The Hartree–Fock weight in phosphaethyne, from energy moments

Phosphaethyne, HCP, is linear, in the order H–C–P along z. It has C–H = 1.08 Å and C–P = 1.54 Å. Ĥ is the Coulomb Hamiltonian of 10 electrons (12 more are frozen) in 9 orbitals: 5σ² 6σ² 7σ² 2π⁴ of Hartree–Fock (RHF) in cc-pVDZ, and the 4 virtual combinations closest to the STO-3G space. Its rounded integrals define a finite-basis problem, not the continuum one. Energies are in mEh, with totals counted from E(RHF) = −379.127 Eh. The Fock levels are 5σ −966 (52% on C), 6σ −725 (48% on C), 7σ −489 (79% on P), 2π −380 (51% on C), 3π 210 (51% on P), 8σ 475 (40% on C) and 9σ 814 (43% on C). Percentages are uncertified weights of orbitals on atoms and, below, of vectors in excitations i → a of the RHF determinant (only the largest are listed).

ψ is the lowest of 1436 ¹A₁ states (in C₂v), with energy E₀. Bound w = |⟨Φ|ψ⟩|², for the RHF determinant Φ, from its Lanczos coefficients a_k (diagonal) and b_k, which encode its energy moments, and a sharp floor under the second level. Bounds are rounded outwards. Widths are taken from the printed bounds; other table entries, intermediate steps and diagnostics use unrounded values.

As exceptions, (V/D)², the share of the variance and the share of the slack come from the printed numbers.

The second ¹A₁ level (96% 2π → 3π), rounded down, is β = 174. A verified Cholesky factorization of Ĥ − β plus a rank-one term proves that only ψ lies below it (this step needs the whole matrix, and is not timed below). So w is Φ's whole weight below 174. These are the heaviest excitations in ψ, each with the norm V and mean energy D of its part of ĤΦ, and the first-order weight (V/D)² (all uncertified):
excitation | coupling V | energy D | (V/D)² | weight in ψ
2π² → 3π² | 245 | 968 | 0.064 | 0.053
5σ 2π → 3π 8σ | 139 | 1648 | 0.0071 | 0.0068
7σ 2π → 3π 8σ | 111 | 1292 | 0.0074 | 0.0041
7σ 2π → 3π 9σ | 131 | 1641 | 0.0064 | 0.0030
6σ 2π → 3π 9σ | 115 | 1754 | 0.0043 | 0.0027

Their V² make up 65% of the variance, b₁² = 432.21². With a₁ = 0, Cantelli's inequality gives w ≥ 174²/(174² + 432.21²) ≈ 0.139. Next, a₂ = 1770.12, so the Ritz values are 885.06 ∓ √(885.06² + 432.21²) = −99.90 and 1870.02. As E₀ is below the first, averaging (Ĥ − 1870.02)² in Φ gives w ≤ (432.21² + 1870.02²)/1969.92² ≈ 0.950 (Gauss). For the other side, the pivots of the Lanczos matrix minus β start from d₁ = −174, with d₂ = 1770.12 − 174 + 432.21²/174 = 2669.7. Closing the chain with a* = β + b₂²/d₂ = 174 + 854.39²/2669.7 = 447.4 makes β an eigenvalue, with the levels −212.9, 174 and 2256.4 (Gauss–Radau) and the lowest eigenvector (1, −0.4925, 0.6373). No spectrum with these moments has less weight below β (Chebyshev–Markov–Stieltjes), so w ≥ 1/(1 + 0.4925² + 0.6373²) ≈ 0.606.

Repeating this for 10 steps (8 ms to find a_k and b_k), the lowest levels also enclose E₀ (Lehmann, Ritz). The last column uses the uncertified w = 0.90845:
k | a_k | b_k | d_k | a* | E₀ ≥ | E₀ ≤ | w ≥ | w ≤ | width/(1 − w)
1 | 0 | 432 | −174 | −900 | −1073.6 | 0 | 0.139 | 1 | 9.4
2 | 1770 | 854 | 2670 | 447 | −212.9 | −99.8 | 0.606 | 0.950 | 3.8
3 | 2661 | 1296 | 2213 | 933 | −141.4 | −115.1 | 0.811 | 0.928 | 1.3
4 | 2992 | 1477 | 2059 | 1233 | −127.7 | −119.4 | 0.872 | 0.918 | 0.50
5 | 3452 | 1553 | 2219 | 1262 | −123.6 | −120.8 | 0.895 | 0.914 | 0.21
6 | 3199 | 1613 | 1937 | 1517 | −122.5 | −121.4 | 0.9031 | 0.9109 | 0.085
7 | 3585 | 1833 | 2068 | 1799 | −122.09 | −121.65 | 0.9059 | 0.9097 | 0.042
8 | 4364 | 2424 | 2565 | 2464 | −121.95 | −121.73 | 0.9070 | 0.9091 | 0.023
9 | 4949 | 1882 | 2485 | 1599 | −121.872 | −121.786 | 0.90779 | 0.90870 | 0.0099
10 | 3655 | 1372 | 2056 | 1089 | −121.834 | −121.806 | 0.90819 | 0.90853 | 0.0037

At k = 3, 83% of the slack is in the lower bound, whose spectrum puts 0.14 at 174. The true second level has no weight, and the heaviest excited levels have 0.0090 at 352 (77% 2π² → 3π²), 0.0041 at 722 (36% 7σ 2π → 3π 8σ) and 0.015 at 762 (30% 2π² → 3π²), uncertified. Lowering β to 26 or −63 would leave w ≥ 0.603 or 0.179. Knowing E₀ = −121.81 would give Eckart's w ≥ 174/295.81 ≈ 0.588, and Gordon's w ≤ 1/(1 + (121.81/432.21)²) ≈ 0.927, and then [0.860, 0.915] at k = 2, [0.895, 0.911] at k = 3 and [0.9042, 0.9095] at k = 4.

Varying C–P, with new orbitals each time:
C–P | b₁ | a₂ | b₂ | β | w ≥ (Cantelli) | w at k = 2 | w later | heaviest excitation
1.30 Å | 414 | 1947 | 864 | 288 | 0.326 | [0.767, 0.961] | [0.9342, 0.9366] at k = 6 | 3.4% 2π² → 3π²
1.54 Å | 432 | 1770 | 854 | 174 | 0.139 | [0.606, 0.950] | [0.9059, 0.9097] at k = 7 | 5.3% 2π² → 3π²
1.80 Å | 450 | 1590 | 854 | 74 | 0.026 | [0.373, 0.936] | [0.8598, 0.8644] at k = 9 | 8.1% 2π² → 3π²
2.10 Å | 453 | 1424 | 873 | −17 | none | [0.128, 0.922] | [0.7734, 0.7766] at k = 12 | 12% 2π² → 3π²
2.50 Å | 399 | 1233 | 874 | −96 | none | [0.001, 0.920] | [0.5774, 0.5811] at k = 16 | 12% 2π² → 3π²

So w falls at each step from 1.30 Å to 2.50 Å.